Free energy of the three-state Potts model with couplings of both signs on the medial trellis lattice with two types of bond

The infinite medial trellis lattice has sites A to E in each cell (x,y). With a bare letter meaning cell 0, the bonds of type 1 are the translates of A–B, A–B(1,0), A–D(1,−1), A–E(0,−1), B–C, B–C(−1,0), C–D and C–E; those of type 2 are the translates of D–E and D–E(−1,0). Each site has one of the colours a, b, c, and δᵢⱼ is 1 for equal colours and 0 otherwise. The Boltzmann weight has a factor (1/2)^δᵢⱼ for each bond of type 1 and 4^δᵢⱼ for each bond of type 2. Z sums these weights on a box of N sites with free boundaries. Bound p = lim (ln Z)/N, which is −βf per site.

Bounds are rounded outwards (lower ones down, upper ones up). Gaps and percentages come from the printed numbers.

Give the states a, b, c independent probabilities (1/11, 5/11, 5/11) on A and C; (11/19, 4/19, 4/19) on B; (17/19, 1/19, 1/19) on D and E. By Gibbs–Bogoliubov, p is at least any state's entropy plus its mean log weight, here 0.73219 + 0.29856 ln(1/2) + 0.32244 ln 4, so p ≥ 0.9722.

Order the sites by y, then x, then letter, and write the weight as a product of one factor W per site, which depends on that site and on a few earlier ones, its shield. Summing over the last site turns its W into a number R(shield), and so on backwards, so each site multiplies Z by between min R and max R. Moving a positive factor from some sites in one W to their translates in another leaves p unchanged, and can make R more even. Each site is numbered 0, and its shield 1, 2, … is the first k of its list, but always includes those before the semicolon, with which it interacts.
A: D(1,−1), E(0,−1); A(−1,0), C(−1,0), D(2,−1), E(1,−1), E(−1,0), D(3,−1)
B: A, C(−1,0), A(−1,0); E(−1,0), D(2,−1), E(1,−1), D(3,−1), E(2,−1)
C: B; E(−1,0), A, D(2,−1), E(1,−1), D(3,−1), E(2,−1), D(−1,0)
D: C, E(−1,0); D(−1,0), E(−2,0), A, D(2,−1), E(1,−1), D(3,−1)
E: D, C; A, E(−1,0), D(2,−1), E(1,−1), D(3,−1), E(2,−1)
Shield states are listed up to permuting the colours.

With nothing moved, only the sites that interact with site 0 matter.
A: W = (1/2)^(δ₀₁ + δ₀₂), so R(aa) = 1/4 + 2 = 9/4, R(ab) = 2×1/2 + 1 = 2.
B: W = (1/2)^(δ₀₁ + δ₀₂ + δ₀₃), so R(aaa) = 1/8 + 2 = 17/8, R(aab) = R(aba) = R(abb) = 1/4 + 1/2 + 1 = 7/4, R(abc) = 3×1/2 = 3/2.
C: W = (1/2)^δ₀₁, and R = 1/2 + 2 = 5/2 always.
D: W = (1/2)^δ₀₁ · 4^δ₀₂, so R(aa) = 2 + 2 = 4, R(ab) = 1/2 + 4 + 1 = 11/2.
E: W = (1/2)^δ₀₂ · 4^δ₀₁, so R(aa) = 2 + 2 = 4, R(ab) = 4 + 1/2 + 1 = 11/2.
Hence 2 × 3/2 × 5/2 × 4 × 4 ≤ e^(5p) ≤ 9/4 × 17/8 × 5/2 × 11/2 × 11/2, and 0.957 ≤ p ≤ 1.179.

At k = 1, move factors from 1,2 of A to 0,2 of D and 1,2 of E to 0,1 of D.
A: W = (1/2)^(δ₀₁ + δ₀₂) · (6/7)^δ₁₂, so R(aa) = 3/14 + 2×6/7 = 27/14, R(ab) = 2×1/2 + 1 = 2.
B: W = (1/2)^(δ₀₁ + δ₀₂ + δ₀₃), so R(aaa) = 1/8 + 2 = 17/8, R(aab) = R(aba) = R(abb) = 1/4 + 1/2 + 1 = 7/4, R(abc) = 3×1/2 = 3/2.
C: W = (1/2)^δ₀₁, and R = 1/2 + 2 = 5/2 always.
D: W = (1/2)^δ₀₁ · 4^δ₀₂ · (7/6)^δ₀₂ · (3/4)^δ₀₁, so R(aa) = 7/4 + 2 = 15/4, R(ab) = 3/8 + 14/3 + 1 = 145/24.
E: W = (1/2)^δ₀₂ · 4^δ₀₁ · (4/3)^δ₁₂, so R(aa) = 8/3 + 2×4/3 = 16/3, R(ab) = 4 + 1/2 + 1 = 11/2.
Hence 27/14 × 3/2 × 5/2 × 15/4 × 16/3 ≤ e^(5p) ≤ 2 × 17/8 × 5/2 × 145/24 × 11/2, and 0.994 ≤ p ≤ 1.174.

At k = 2, move factors from 1,2 of A to 0,2 of D; 1,2 of D to 0,2 of C and 1,2 of E to 0,1 of D.
A: W = (1/2)^(δ₀₁ + δ₀₂) · (8/9)^δ₁₂, and R = 2/9 + 2×8/9 = 2 always.
B: W = (1/2)^(δ₀₁ + δ₀₂ + δ₀₃), so R(aaa) = 1/8 + 2 = 17/8, R(aab) = R(aba) = R(abb) = 1/4 + 1/2 + 1 = 7/4, R(abc) = 3×1/2 = 3/2.
C: W = (1/2)^δ₀₁ · (5/8)^δ₀₂, so R(aa) = 5/16 + 2 = 37/16, R(ab) = 1/2 + 5/8 + 1 = 17/8.
D: W = (1/2)^δ₀₁ · 4^δ₀₂ · (9/8)^δ₀₂ · (8/5)^δ₁₂ · (5/7)^δ₀₁, so R(aa) = 18/7 + 2×8/5 = 202/35, R(ab) = 5/14 + 9/2 + 1 = 41/7.
E: W = (1/2)^δ₀₂ · 4^δ₀₁ · (7/5)^δ₁₂, so R(aa) = 14/5 + 2×7/5 = 28/5, R(ab) = 4 + 1/2 + 1 = 11/2.
Hence 2 × 3/2 × 17/8 × 202/35 × 11/2 ≤ e^(5p) ≤ 2 × 17/8 × 37/16 × 41/7 × 28/5, and 1.062 ≤ p ≤ 1.156.

At k = 3, move factors from 1,2 of A to 0,2 of D; 1,3 of B to 0,3 of A; 2,3 of B to 0,3 of C; 1,2 of D to 0,2 of C and 1,2 of E to 0,1 of D.
A: W = (1/2)^(δ₀₁ + δ₀₂) · (8/9)^δ₁₂ · (23/22)^δ₀₃, so R(aaa) = 23/99 + 2×8/9 = 199/99, R(aab) = 2/9 + 92/99 + 8/9 = 202/99, R(aba) = R(abb) = 23/44 + 1/2 + 1 = 89/44, R(abc) = 2×1/2 + 23/22 = 45/22.
B: W = (1/2)^(δ₀₁ + δ₀₂ + δ₀₃) · (22/23)^δ₁₃ · (6/7)^δ₂₃, so R(aaa) = 33/322 + 2×132/161 = 561/322, R(aab) = 1/4 + 1/2 + 1 = 7/4, R(aba) = 11/46 + 11/23 + 22/23 = 77/46, R(abb) = R(abc) = 3/7 + 3/14 + 6/7 = 3/2.
C: W = (1/2)^δ₀₁ · (7/6)^δ₀₃ · (5/8)^δ₀₂, so R(aaa) = 35/96 + 2 = 227/96, R(aab) = 5/16 + 7/6 + 1 = 119/48, R(aba) = 7/12 + 5/8 + 1 = 53/24, R(abb) = 1/2 + 35/48 + 1 = 107/48, R(abc) = 1/2 + 5/8 + 7/6 = 55/24.
D: W = (1/2)^δ₀₁ · 4^δ₀₂ · (9/8)^δ₀₂ · (8/5)^δ₁₂ · (8/11)^δ₀₁, so R(aaa) = R(aab) = 144/55 + 2×8/5 = 64/11, R(aba) = R(abb) = R(abc) = 4/11 + 9/2 + 1 = 129/22.
E: W = (1/2)^δ₀₂ · 4^δ₀₁ · (11/8)^δ₁₂, and R = 11/4 + 2×11/8 = 11/2 always.
Hence 199/99 × 3/2 × 53/24 × 64/11 × 11/2 ≤ e^(5p) ≤ 45/22 × 7/4 × 119/48 × 129/22 × 11/2, and 1.072 ≤ p ≤ 1.132.

Next, arbitrary moved factors are optimized for each side separately, the lower one by a local search. The upper bound is then the Markov entropy decomposition, which replaces the entropy per site by that of a site given its shield. Gaps are relative to Δ = p − 0.9138, the gain over uniformly random states, which is 0.188 at the midpoint of the best bounds.
k | shield states | p ≥ | p ≤ | gap/Δ | time
1 | 12 | 1.035 | 1.168 | 71% | 0.1 s
2 | 13 | 1.068 | 1.152 | 45% | 0.1 s
3 | 25 | 1.078 | 1.130 | 28% | 0.2 s
4 | 70 | 1.091 | 1.110 | 10% | 0.2 s
5 | 205 | 1.095 | 1.107 | 6.4% | 0.5 s
6 | 610 | 1.0973 | 1.1055 | 4.4% | 2 s
7 | 1,825 | 1.1010 | 1.1028 | 0.96% | 19 s
8 | 5,470 | 1.1013 | 1.1024 | 0.59% | 19 s

The Bethe approximation, 1.0842, lies 9.1% of Δ below the best lower bound. At k = 5, the upper bound is 1.179 with nothing moved, no better with one-site factors, 1.109 with pairs and 1.107 with triples, as with all factors.

The local distribution that attains the k = 8 upper bound has, uncertified, ⟨δᵢⱼ⟩ = 0.169 on type 1 and ⟨δᵢⱼ⟩ = 0.698 on type 2, against 0.187 and 0.806 in the product state. With the weight 4^(δᵢⱼ) changed to w^(δᵢⱼ), the bounds on p are these.
w | product state ≥ | k = 5 ≥ | k = 5 ≤
5/3 | 0.797 | 0.8893 | 0.8971
5/2 | 0.851 | 0.9755 | 0.9847
3 | 0.888 | 1.0196 | 1.0295
4 | 0.972 | 1.095 | 1.107
5 | 1.048 | 1.159 | 1.172
6 | 1.114 | 1.213 | 1.227
10 | 1.309 | 1.379 | 1.395